Casimir bounds for Mn₁₄ as a tetrakis hexahedron

Sites 1, 3, 5, 8, 11, 13 are Mn³⁺ (s = 2); sites 2, 4, 6, 7, 9, 10, 12, 14 are Mn⁴⁺ (s = 3/2). H = Σ J Sᵢ·Sⱼ over 36 bonds (model values, cm⁻¹):
J = 20 on the path 1–2–…–6, the path 10–11–…–14, 1–4, 1–6, 1–7, 2–13, 3–10, 3–12, 5–9, 5–10, 6–8, 7–8, 7–13, 8–9, 8–14, 9–11, 11–14
J = 10 on 2–4, 2–7, 2–12, 4–6, 4–10, 6–7, 6–9, 7–14, 9–10, 9–14, 10–12, 12–14
Bound E₀, the lowest of its 1.0×10⁹ energies, by splitting H into solvable pieces.

Bounds, including those in the coupled state's steps, are rounded outwards (lower ones down, upper ones up). Gaps, the slack and its shares come from the printed numbers.

If H is a sum of pieces, E₀ is at least the sum of their lowest eigenvalues. S(A) sums the spins on the sites A, so S(A)² = Σ s(s+1) + 2Σ Sᵢ·Sⱼ. Two such spins of sizes a and b, coupled to c (written a ⊗ b → c), have S(A)·S(B) = [c(c+1) − a(a+1) − b(b+1)]/2. Images are under the 48 symmetries generated by (3 13)(4 7)(5 8)(10 14), (2 4 6 7)(3 5 8 13)(9 14 12 10) and (1 3)(6 10)(7 12)(8 11).

Minimizing each bond, E₀ ≥ −24×20×(3/2)×(2 + 1) − 12×10×(3/2)×(3/2 + 1) = −2610. That would need S₂·S(1,3,4,7,12,13) = −3×4.5 − 3×3.75 = −24.75, below its minimum −17.25.

A star is a site with some of its neighbours. A linear program shares the couplings among stars:
  5 S₂·S(1,3,4,7,12,13) ≥ −5×(3/2)×(21/2 + 1) = −86.25 [8 images]
  15 S₁·S(2,4,6,7) ≥ −15×2×(6 + 1) = −210 [6 images]
Pairs in several pieces get their full J: 15 + 5 = 20 on 1–2; 2×5 = 10 on 2–4 (and pairs equivalent by symmetry). So E₀ ≥ −8×86.25 − 6×210 = −1950. No weights do better: ⟨Sᵢ·Sⱼ⟩ = −3.5 on 1–2; −2.25 on 2–4 (and images) obeys all such inequalities at this energy. But it makes S(1,2,4)² = 13.5 + 2×(−2×3.5 − 2.25) = −5, below its minimum 0.

Adding triangles:
  10 S₁·S(2,4,6,7) ≥ −10×2×(6 + 1) = −140 [6 images]
  2.5 S(1,2,4)² ≥ 0 [24 images]
Pairs in several pieces get their full J: 10 + 2×5 = 20 on 1–2; 2×5 = 10 on 2–4 (and pairs equivalent by symmetry). Subtract the squares' s(s+1) terms, 60×6 + 120×3.75 = 810. So E₀ ≥ −6×140 − 810 = −1650. Bicliques such as S(2,6)·S(1,4,7) gain nothing.

S(A)², S(B)² and S(A)·S(B) commute, so mixed pieces are solvable too, bonded or not:
  20 S₁·S(2,4,6,7) + 2.5 S(2,4,6,7)² is least at 2 ⊗ 6 → 4: 20×(−14) + 2.5×42 = −175 [6 images]
  −5 S₂·S₆ ≥ −5×(3/2)×(3/2) = −11.25 [12 images]
Pairs in several pieces get their full J: 2×5 = 10 on 2–4; 5 − 5 = 0 on 2–6 (and pairs equivalent by symmetry). Subtract the squares' s(s+1) terms, 60×3.75 = 225. So E₀ ≥ −6×175 − 12×11.25 − 225 = −1410.

Any state's mean energy bounds E₀ from above. A collinear state with 2, 4, 6, 7, 9, 10, 12, 14 down frustrates 2–4, 2–7, 2–12, 4–6, 4–10, 6–7, 6–9, 7–14, 9–10, 9–14, 10–12, 12–14 and gives −24×60 + 12×22.5 = −1170. In a coupled state Sᵢ acts as gᵢS(A) (projection theorem), with g = 1 at first. Joining A to B adds the energy K times the product S(A)·S(B), where K = Σ J gᵢgⱼ over the bonds between them:
  Align S(2,4,6,7) to 6: g = 1/4, inner bonds 4×10×2.25 = 90.
  Align S(3,11,13) to 6: g = 1/3.
  Align S(9,14) to 3: g = 1/2, inner bonds 10×2.25 = 22.5.
  S(3,11,13) with S₁₂, 6 ⊗ 3/2 → 9/2: product (24.75 − 42 − 3.75)/2 = −10.5, K = 3×20×(1/3) = 20, energy −210; g scales by (42 − 10.5)/24.75 = 14/11 and −3/11.
  S(3,11,12,13) with S₅, 9/2 ⊗ 2 → 13/2: product (48.75 − 24.75 − 6)/2 = 9, K = 0, energy 0; g scales by (24.75 + 9)/48.75 = 9/13 and 4/13.
  S(3,5,11,12,13) with S₁₀, 13/2 ⊗ 3/2 → 5: product (30 − 48.75 − 3.75)/2 = −11.25, K = 2×20×(42/143) + 20×(4/13) + 10×(−27/143) = 2290/143, energy < −180.15; g scales by (48.75 − 11.25)/30 = 5/4 and −1/4.
  S₁ with S(2,4,6,7), 2 ⊗ 6 → 4: product (20 − 6 − 42)/2 = −14, K = 4×20×(1/4) = 20, energy −280; g scales by (6 − 14)/20 = −2/5 and 7/5.
  S(3,5,10,11,12,13) with S₈, 5 ⊗ 2 → 7: product (56 − 30 − 6)/2 = 10, K = 0, energy 0; g scales by (30 + 10)/56 = 5/7 and 2/7.
  S(1,2,4,6,7) with S(9,14), 4 ⊗ 3 → 7: product (56 − 20 − 12)/2 = 12, K = 2×10×(7/20)×(1/2) = 3.5, energy 42; g scales by (20 + 12)/56 = 4/7 and 3/7.
  S(1,2,4,6,7,9,14) with S(3,5,8,10,11,12,13), 7 ⊗ 7 → 0: product (0 − 56 − 56)/2 = −56, K > 14.2391, energy < −797.38.
So E₀ ≤ 90 + 22.5 − 210 − 180.15 − 280 + 42 − 797.38 < −1313.0, with S = 0.

method | certified E₀ | relative gap to −1371.0
36 bonds | ≥ −2610.0 | 90%
+ 522 stars | ≥ −1950.0 | 42%
+ 24 triangles | ≥ −1650.0 | 20%
+ 54 bicliques | ≥ −1650.0 | 20%
18 pieces as above | ≥ −1410.0 | 2.8%
SDP, ⟨O†O⟩ ≥ 0 for O linear in the spins (7 moments, <0.1 s) | ≥ −1826.9 | 33%
SDP, O quadratic (145 moments, 0.2 s) | ≥ −1376.0 | 0.36%
collinear | ≤ −1170.0 | 15%
coupled | ≤ −1313.0 | 4.2%
matrix-product state (80 multiplets kept, S = 0, 4 s) | ≤ −1371.0 | 0

Uncertified ⟨Sᵢ·Sⱼ⟩, averaged over images, in the matrix-product state (coupled state in brackets): −3.39 (−3.27) on 1–2, 2.13 (2.14) on 2–4. The last split's slack, −1371 + 1410 = 39, divides among its pieces by how far their means in that state (from unrounded correlations) exceed their minima:
piece | mean | minimum | share with images
20 S₁·S(2,4,6,7) + 2.5 S(2,4,6,7)² | −170.8 | −175 | 65%
−5 S₂·S₆ | −10.1 | −11.25 | 35%